A lower bound worked in full for H₃GeSH, (4e, 4o)

The model geometry is Cs, with these bond lengths in Å: Ge–S 2.23; S–H1 1.35; Ge–H2 1.53; Ge–H3, Ge–H4 1.54. Angles: H2–Ge–S 105°, H3–Ge–S 111°, H1–S–Ge 95°. Dihedrals: H3–Ge–S–H1 −61°, H2–Ge–S–H1 180°. H is the Coulomb Hamiltonian of 4 electrons in the 4 natural orbitals of a ¹A′ CASSCF/cc-pVDZ solution, with 24 inner orbitals (18 a′, 6 a″) kept full.

Orbitals (Cs labels; main atomic weights):
1 (a′): σ(Ge–H3, Ge–H4); H3/H4 1s 50%, Ge 4p 25%
2 (a″): σ(Ge–H3, Ge–H4); H3/H4 1s 59%, Ge 4p 39%
3 (a′): σ*(Ge–H3, Ge–H4); H3/H4 1s 46%, Ge 4s 31%
4 (a″): σ*(Ge–H3, Ge–H4); Ge 4p 52%, H3/H4 1s 39%

With E_pq = Σ_σ a†_pσ a_qσ, and leaving out the constant energy of the nuclei and inner orbitals, H = Σ h_pq E_pq + ½ Σ (pq|rs)(E_pq E_rs − δ_qr E_ps). The integrals below, rounded to whole millihartrees (mEh), define this finite model, whose lower bounds say nothing about the continuum. Those not related to them by permutation symmetry are zero.
h₁₁ = −1654, h₂₂ = −1538, h₃₃ = −1044, h₄₄ = −848, h₁₃ = 1, h₂₄ = 70
(11|11) = 419, (22|22) = 407, (33|33) = 449, (44|44) = 409, (11|22) = 401, (11|33) = 420, (11|44) = 383, (22|33) = 410, (22|44) = 394, (33|44) = 408
(12|12) = 146, (13|13) = 79, (14|14) = 49, (23|23) = 86, (24|24) = 77, (34|34) = 140
(11|13) = −9, (11|24) = −38, (12|14) = −50, (12|23) = −88, (12|34) = 132, (13|22) = −40, (13|24) = 64, (13|33) = −33, (13|44) = −37, (14|23) = 61, (14|34) = −61, (22|24) = −47, (23|34) = −96, (24|33) = −64, (24|44) = −36

Enclose its lowest singlet energy E by a trial state and a certificate short enough to check.

Energy bounds are rounded outwards (lower ones down, upper ones up), and floors on eigenvalues and the certificate's constant are rounded down. Gaps come from the printed energies.

The determinant Φ with occupations |2200⟩ has E₀ = 2h₁₁ + 2h₂₂ + (11|11) + (22|22) + 4(11|22) − 2(12|12) = −4246. These orthogonal functions have its spin:
E₃₂²Φ/2, with coupling to Φ (23|23) = 86, lies −2h₂₂ + 2h₃₃ − (22|22) + (33|33) − 4(11|22) + 4(11|33) + 2(12|12) − 2(13|13) = 1240 above it
E₃₁E₄₂Φ, with squared norm 4 and coupling to Φ 4(13|24) − 2(14|23) = 134
E₃₁²Φ/2, with coupling to Φ (13|13) = 79
E₄₂²Φ/2, with coupling to Φ (24|24) = 77
E₄₁²Φ/2, with coupling to Φ (14|14) = 49
On Φ and these, H − E₀ has the lower triangle [0; 86, 1240; 134, −386, 6094; 79, 146, −8, 1406; 77, 140, −8, 0, 1504; 49, 0, −386, 140, 146, 1712]. The coefficients 1, −0.07, −0.03, −0.05, −0.04, −0.03 give E ≤ −4246 − 17.84/1.0135 ≤ −4263.60. Full CI, which is numerically exact, gives E ≤ −4274.588, so the correlation energy E₀ − E is 28.588 mEh.

On 4 electrons, H is a sum over pairs of K = (h + h′)/3 + v, where h and h′ act on the pair's two electrons and v is their repulsion. A singlet has on average 3 singlet and 3 triplet pairs. Each costs at least K's lowest eigenvalue for its spin (the D condition). The normalized pair 11 has 2×(−1654)/3 + 419 = −683.7, and 12 has (−1654 − 1538)/3 + 401 ± 146. Here are K's blocks, as rounded lower triangles, each with a floor on its eigenvalues that was proved by exact elimination.
Singlet 11, 13, 22, 24, 33, 44: [−683.7; −12.3, −400.3; 146.0, −124.5, −618.3; −70.7, 193.0, −33.5, −324.3; 79.0, −46.2, 86.0, −135.8, −247.0; 49.0, −86.3, 77.0, −17.9, 140.0, −156.3] ≥ −822.9
Singlet 12, 14, 23, 34: [−517.0; −64.7, −402.0; −127.7, 196.0, −364.7; 125.0, −97.7, −136.7, −82.7] ≥ −612.2
Triplet 12, 14, 23, 34: [−809.0; 35.3, −500.0; −48.3, 68.0, −536.7; 3.0, 24.3, −55.3, −362.7] ≥ −824.6
Triplet 13, 24: [−558.3; 71.0, −478.3] ≥ −599.9
So E ≥ −3×822.9 − 3×824.6 = −4942.5, a gap of 2336% of the correlation energy.

Holes give the Q condition. The full shell has the Fock elements F₁₁ = −1654 + 419 + 2×401 − 146 + 2×420 − 79 + 2×383 − 49 = 899, F₂₂ = −1538 + 407 + 2×401 − 146 + 2×410 − 86 + 2×394 − 77 = 970, F₃₃ = −1044 + 449 + 2×420 − 79 + 2×410 − 86 + 2×408 − 140 = 1576, F₄₄ = −848 + 409 + 2×383 − 49 + 2×394 − 77 + 2×408 − 140 = 1665, F₁₃ = −46 and F₂₄ = −71, and the energy tr(h + F) = 26. Its 4 holes have −F for h and the same repulsion, and form 3 singlet and 3 triplet pairs.
Singlet 11, 13, 22, 24, 33, 44: [−180.3; 9.0, −326.0; 146.0, −124.5, −239.7; −70.7, 193.0, −33.0, −407.3; 79.0, −25.0, 86.0, −135.8, −601.7; 49.0, −86.3, 77.0, −17.4, 140.0, −701.0] ≥ −828.6
Singlet 12, 14, 23, 34: [−76.0; −64.3, −422.7; −112.7, 196.0, −352.7; 125.0, −82.7, −136.3, −532.3] ≥ −617.0
Triplet 12, 14, 23, 34: [−368.0; 35.7, −520.7; −63.3, 68.0, −524.7; 3.0, 39.3, −55.7, −812.3] ≥ −832.1
Triplet 13, 24: [−484.0; 71.0, −561.3] ≥ −603.6
So E ≥ 26 − 3×828.6 − 3×832.1 = −4956.1, a gap of 2384%.

Subtracting squares first does better. Let γ_pq = ⟨E_pq⟩ and Γ_pq,rs = Σ_στ ⟨a†_pσ a†_qτ a_sτ a_rσ⟩ = Γ_qp,sr = Γ_rs,pq in a real state, so that ⟨H⟩ = Σ h_pq γ_pq + ½ Σ (pr|qs) Γ_pq,rs. ‖B‖² is ⟨B†B⟩ summed over any spin components, P†_pq = a†_p↑a†_q↓ + a†_q↑a†_p↓ (one term if p = q), and σ_pq = a†_p σ a_q with Pauli's matrices.
s₁ = ‖P†₁₂ − 0.81P†₂₃ − 0.64P†₁₄ + 0.1P†₃₄‖² = 4.1514 − 1.4096γ₁₁ − 1.6561γ₂₂ − 0.6661γ₃₃ − 0.4196γ₄₄ + 1.748γ₁₃ + 1.442γ₂₄ + Γ₁₂,₁₂ + Γ₁₂,₂₁ + 0.4096Γ₁₄,₁₄ + 0.4096Γ₁₄,₄₁ + 0.6561Γ₂₃,₂₃ + 0.6561Γ₂₃,₃₂ + 0.01Γ₃₄,₃₄ + 0.01Γ₃₄,₄₃ − 1.28Γ₁₂,₁₄ − 1.62Γ₁₂,₂₃ − 1.62Γ₁₂,₃₂ + 0.2Γ₁₂,₃₄ − 1.28Γ₁₂,₄₁ + 0.2Γ₁₂,₄₃ + 1.0368Γ₁₄,₂₃ + 1.0368Γ₁₄,₃₂ − 0.128Γ₁₄,₃₄ − 0.128Γ₁₄,₄₃ − 0.162Γ₂₃,₃₄ − 0.162Γ₂₃,₄₃
s₂ = ‖P†₂₂ + 0.97P†₁₁ + 0.15P†₃₃ + 0.09P†₄₄‖² = 1.9715 − 0.9409γ₁₁ − γ₂₂ − 0.0225γ₃₃ − 0.0081γ₄₄ + 0.47045Γ₁₁,₁₁ + 0.5Γ₂₂,₂₂ + 0.01125Γ₃₃,₃₃ + 0.00405Γ₄₄,₄₄ + 0.97Γ₁₁,₂₂ + 0.1455Γ₁₁,₃₃ + 0.0873Γ₁₁,₄₄ + 0.15Γ₂₂,₃₃ + 0.09Γ₂₂,₄₄ + 0.0135Γ₃₃,₄₄
s₃ = ‖P†₁₂ + 0.98P†₁₄ + 0.47P†₂₃ + 0.09P†₃₄‖² = 4.3788 − 1.9604γ₁₁ − 1.2209γ₂₂ − 0.229γ₃₃ − 0.9685γ₄₄ − 1.1164γ₁₃ − 2.0446γ₂₄ + Γ₁₂,₁₂ + Γ₁₂,₂₁ + 0.9604Γ₁₄,₁₄ + 0.9604Γ₁₄,₄₁ + 0.2209Γ₂₃,₂₃ + 0.2209Γ₂₃,₃₂ + 0.0081Γ₃₄,₃₄ + 0.0081Γ₃₄,₄₃ + 1.96Γ₁₂,₁₄ + 0.94Γ₁₂,₂₃ + 0.94Γ₁₂,₃₂ + 0.18Γ₁₂,₃₄ + 1.96Γ₁₂,₄₁ + 0.18Γ₁₂,₄₃ + 0.9212Γ₁₄,₂₃ + 0.9212Γ₁₄,₃₂ + 0.1764Γ₁₄,₃₄ + 0.1764Γ₁₄,₄₃ + 0.0846Γ₂₃,₃₄ + 0.0846Γ₂₃,₄₃
s₄ = ‖P†₁₃ − 0.67P†₂₂ + 0.63P†₂₄ − 0.05P†₃₃‖² = 3.2452 − γ₁₁ − 0.8458γ₂₂ − 1.0025γ₃₃ − 0.3969γ₄₄ + 0.1γ₁₃ + 0.8442γ₂₄ + Γ₁₃,₁₃ + Γ₁₃,₃₁ + 0.22445Γ₂₂,₂₂ + 0.3969Γ₂₄,₂₄ + 0.3969Γ₂₄,₄₂ + 0.00125Γ₃₃,₃₃ − 1.34Γ₁₃,₂₂ + 1.26Γ₁₃,₂₄ − 0.1Γ₁₃,₃₃ + 1.26Γ₁₃,₄₂ − 0.8442Γ₂₂,₂₄ + 0.0335Γ₂₂,₃₃ − 0.063Γ₂₄,₃₃
s₅ = ‖P†₁₃ − 0.87P†₁₁ + 0.82P†₂₄ − 0.07P†₃₃‖² = 4.1066 − 1.7569γ₁₁ − 0.6724γ₂₂ − 1.0049γ₃₃ − 0.6724γ₄₄ + 1.88γ₁₃ + 0.37845Γ₁₁,₁₁ + Γ₁₃,₁₃ + Γ₁₃,₃₁ + 0.6724Γ₂₄,₂₄ + 0.6724Γ₂₄,₄₂ + 0.00245Γ₃₃,₃₃ − 1.74Γ₁₁,₁₃ − 1.4268Γ₁₁,₂₄ + 0.0609Γ₁₁,₃₃ + 1.64Γ₁₃,₂₄ − 0.14Γ₁₃,₃₃ + 1.64Γ₁₃,₄₂ − 0.1148Γ₂₄,₃₃
s₆ = ‖σ₁₃ + 0.83σ₂₄ − 0.11σ₃₁ − 0.1σ₄₂‖² = 0.0363γ₁₁ + 0.03γ₂₂ + 3γ₃₃ + 2.0667γ₄₄ − 2.0242Γ₁₃,₁₃ − 1.0121Γ₁₃,₃₁ − 1.3978Γ₂₄,₂₄ − 0.6989Γ₂₄,₄₂ + 0.66Γ₁₁,₃₃ + 0.3826Γ₁₂,₃₄ + 0.7652Γ₁₂,₄₃ − 3.364Γ₁₄,₂₃ − 1.682Γ₁₄,₃₂ + 0.498Γ₂₂,₄₄
s₇ = ‖σ₂₃ + 0.82σ₁₄ − 0.12σ₃₂ − 0.07σ₄₁‖² = 0.0147γ₁₁ + 0.0432γ₂₂ + 3γ₃₃ + 2.0172γ₄₄ − 1.3546Γ₁₄,₁₄ − 0.6773Γ₁₄,₄₁ − 2.0288Γ₂₃,₂₃ − 1.0144Γ₂₃,₃₂ + 0.3444Γ₁₁,₄₄ + 0.6736Γ₁₂,₃₄ + 0.3368Γ₁₂,₄₃ − 3.3136Γ₁₃,₂₄ − 1.6568Γ₁₃,₄₂ + 0.72Γ₂₂,₃₃
s₈ = ‖E₂₄ + 0.08E₃₁ + 0.08E₄₂‖² = 0.0064γ₁₁ + 0.0064γ₂₂ + γ₄₄ + 0.0064Γ₁₃,₃₁ + 1.0064Γ₂₄,₄₂ + 0.16Γ₁₂,₃₄ + 0.0128Γ₁₄,₃₂ + 0.16Γ₂₂,₄₄
s₉ = ‖P†₂₃ − 0.79P†₁₄ + 0.3P†₁₂ + 0.01P†₃₄‖² = 3.4284 − 0.7141γ₁₁ − 1.09γ₂₂ − 1.0001γ₃₃ − 0.6242γ₄₄ − 0.5842γ₁₃ + 0.454γ₂₄ + 0.09Γ₁₂,₁₂ + 0.09Γ₁₂,₂₁ + 0.6241Γ₁₄,₁₄ + 0.6241Γ₁₄,₄₁ + Γ₂₃,₂₃ + Γ₂₃,₃₂ + 0.0001Γ₃₄,₃₄ + 0.0001Γ₃₄,₄₃ − 0.474Γ₁₂,₁₄ + 0.6Γ₁₂,₂₃ + 0.6Γ₁₂,₃₂ + 0.006Γ₁₂,₃₄ − 0.474Γ₁₂,₄₁ + 0.006Γ₁₂,₄₃ − 1.58Γ₁₄,₂₃ − 1.58Γ₁₄,₃₂ − 0.0158Γ₁₄,₃₄ − 0.0158Γ₁₄,₄₃ + 0.02Γ₂₃,₃₄ + 0.02Γ₂₃,₄₃

In ⟨H⟩ − 124.9s₁ − 148s₂ − 38s₃ − 119s₄ − 58s₅ − 56.4s₆ − 55.4s₇ − 59.1s₈ − 5s₉, these coefficients change:
constant: −4.1514×124.9 − 1.9715×148 − 4.3788×38 − 3.2452×119 − 4.1066×58 − 3.4284×5 ≥ −1618.19
γ₁₁: −1654 + 1.4096×124.9 + 0.9409×148 + 1.9604×38 + 119 + 1.7569×58 − 0.0363×56.4 − 0.0147×55.4 − 0.0064×59.1 + 0.7141×5 ≈ −1042.96
γ₂₂: −1538 + 1.6561×124.9 + 148 + 1.2209×38 + 0.8458×119 + 0.6724×58 − 0.03×56.4 − 0.0432×55.4 − 0.0064×59.1 + 1.09×5 ≈ −996.12
γ₃₃: −1044 + 0.6661×124.9 + 0.0225×148 + 0.229×38 + 1.0025×119 + 1.0049×58 − 3×56.4 − 3×55.4 + 1.0001×5 ≈ −1101.59
γ₄₄: −848 + 0.4196×124.9 + 0.0081×148 + 0.9685×38 + 0.3969×119 + 0.6724×58 − 2.0667×56.4 − 2.0172×55.4 − 59.1 + 0.6242×5 ≈ −955.65
γ₁₃: 2 − 1.748×124.9 + 1.1164×38 − 0.1×119 − 1.88×58 + 0.5842×5 ≈ −291.92
γ₂₄: 140 − 1.442×124.9 + 2.0446×38 − 0.8442×119 − 0.454×5 ≈ −65.14
Γ₁₁,₁₁: 209.5 − 0.47045×148 − 0.37845×58 ≈ 117.92
Γ₁₂,₁₂: 401 − 124.9 − 38 − 0.09×5 = 237.65
Γ₁₂,₂₁: 146 − 124.9 − 38 − 0.09×5 = −17.35
Γ₁₃,₁₃: 420 − 119 − 58 + 2.0242×56.4 ≈ 357.16
Γ₁₃,₃₁: 79 − 119 − 58 + 1.0121×56.4 − 0.0064×59.1 ≈ −41.3
Γ₁₄,₁₄: 383 − 0.4096×124.9 − 0.9604×38 + 1.3546×55.4 − 0.6241×5 ≈ 367.27
Γ₁₄,₄₁: 49 − 0.4096×124.9 − 0.9604×38 + 0.6773×55.4 − 0.6241×5 ≈ −4.25
Γ₂₂,₂₂: 203.5 − 0.5×148 − 0.22445×119 ≈ 102.79
Γ₂₃,₂₃: 410 − 0.6561×124.9 − 0.2209×38 + 2.0288×55.4 − 5 ≈ 427.05
Γ₂₃,₃₂: 86 − 0.6561×124.9 − 0.2209×38 + 1.0144×55.4 − 5 ≈ 46.86
Γ₂₄,₂₄: 394 − 0.3969×119 − 0.6724×58 + 1.3978×56.4 ≈ 386.61
Γ₂₄,₄₂: 77 − 0.3969×119 − 0.6724×58 + 0.6989×56.4 − 1.0064×59.1 ≈ −29.29
Γ₃₃,₃₃: 224.5 − 0.01125×148 − 0.00125×119 − 0.00245×58 ≈ 222.54
Γ₃₄,₃₄: 408 − 0.01×124.9 − 0.0081×38 − 0.0001×5 ≈ 406.44
Γ₃₄,₄₃: 140 − 0.01×124.9 − 0.0081×38 − 0.0001×5 ≈ 138.44
Γ₄₄,₄₄: 204.5 − 0.00405×148 ≈ 203.9
Γ₁₁,₁₃: −18 + 1.74×58 = 82.92
Γ₁₁,₂₂: 146 − 0.97×148 = 2.44
Γ₁₁,₂₄: −100 + 1.4268×58 ≈ −17.25
Γ₁₁,₃₃: 79 − 0.1455×148 − 0.0609×58 − 0.66×56.4 ≈ 16.71
Γ₁₁,₄₄: 49 − 0.0873×148 − 0.3444×55.4 ≈ 17
Γ₁₂,₁₄: −76 + 1.28×124.9 − 1.96×38 + 0.474×5 ≈ 11.76
Γ₁₂,₂₃: −176 + 1.62×124.9 − 0.94×38 − 0.6×5 ≈ −12.38
Γ₁₂,₃₂: −80 + 1.62×124.9 − 0.94×38 − 0.6×5 ≈ 83.62
Γ₁₂,₃₄: 128 − 0.2×124.9 − 0.18×38 − 0.3826×56.4 − 0.6736×55.4 − 0.16×59.1 − 0.006×5 ≈ 27.8
Γ₁₂,₄₁: −100 + 1.28×124.9 − 1.96×38 + 0.474×5 ≈ −12.24
Γ₁₂,₄₃: 122 − 0.2×124.9 − 0.18×38 − 0.7652×56.4 − 0.3368×55.4 − 0.006×5 ≈ 28.33
Γ₁₃,₂₂: −176 + 1.34×119 = −16.54
Γ₁₃,₂₄: 264 − 1.26×119 − 1.64×58 + 3.3136×55.4 ≈ 202.51
Γ₁₃,₃₃: −66 + 0.1×119 + 0.14×58 = −45.98
Γ₁₃,₄₂: 122 − 1.26×119 − 1.64×58 + 1.6568×55.4 ≈ −31.27
Γ₁₄,₂₃: 264 − 1.0368×124.9 − 0.9212×38 + 3.364×56.4 + 1.58×5 ≈ 297.13
Γ₁₄,₃₂: 128 − 1.0368×124.9 − 0.9212×38 + 1.682×56.4 − 0.0128×59.1 + 1.58×5 ≈ 65.51
Γ₁₄,₃₄: −74 + 0.128×124.9 − 0.1764×38 + 0.0158×5 ≈ −64.64
Γ₁₄,₄₃: −122 + 0.128×124.9 − 0.1764×38 + 0.0158×5 ≈ −112.64
Γ₂₂,₂₄: −94 + 0.8442×119 ≈ 6.46
Γ₂₂,₃₃: 86 − 0.15×148 − 0.0335×119 − 0.72×55.4 ≈ 19.93
Γ₂₂,₄₄: 77 − 0.09×148 − 0.498×56.4 − 0.16×59.1 ≈ 26.14
Γ₂₃,₃₄: −192 + 0.162×124.9 − 0.0846×38 − 0.02×5 ≈ −175.08
Γ₂₃,₄₃: −128 + 0.162×124.9 − 0.0846×38 − 0.02×5 ≈ −111.08
Γ₂₄,₃₃: −192 + 0.063×119 + 0.1148×58 ≈ −177.84
Γ₃₃,₄₄: 140 − 0.0135×148 ≈ 138
Sharing each, unrounded, among its equal moments gives new integrals, and a new K.
Singlet 11, 13, 22, 24, 33, 44: [−459.46; −10.17, −398.98; 2.44, −11.70, −458.50; −12.19, 85.62, −10.79, −293.28; 16.71, −101.32, 19.93, −125.76, −289.30; 17.00, −86.27, 26.14, −66.27, 138.00, −229.30] ≥ −461.87
Singlet 12, 14, 23, 34: [−459.39; −11.09, −303.19; −13.04, 181.32, −225.33; 28.07, −137.29, −153.94, −140.86] ≥ −461.88
Triplet 12, 14, 23, 34: [−424.69; 1.14, −294.68; 0.65, 115.81, −319.04; −0.27, −24.65, −21.14, −417.75] ≥ −424.76
Triplet 13, 24: [−316.39; 116.89, −234.70] ≥ −399.37
So E ≥ −1618.19 − 3×461.88 − 3×424.76 = −4278.11, a gap of 12%, and with the short trial state −4278.11 ≤ E ≤ −4263.60.

What each square buys, with the weights optimized afresh each time:
square | E ≥ with those up to it | E ≥ with all but it
s₁ | −4614 | −4596
s₂ | −4440.1 | −4558
s₃ | −4389.5 | −4374.7
s₄ | −4339.7 | −4353.9
s₅ | −4295.9 | −4328.1
s₆ | −4291.3 | −4294.8
s₇ | −4280.9 | −4290.3
s₈ | −4277.7 | −4280.2
s₉ | −4277.1 | −4277.7

A semidefinite program over all squares of aa, a†a† and a†a (DQG) certifies −4274.773 (a gap of 0.65%, in 0.02 s). Adding T1 and T2′, the sums of two squares of cubic operators whose three-electron terms cancel, gives −4274.589 (exact but for rounding).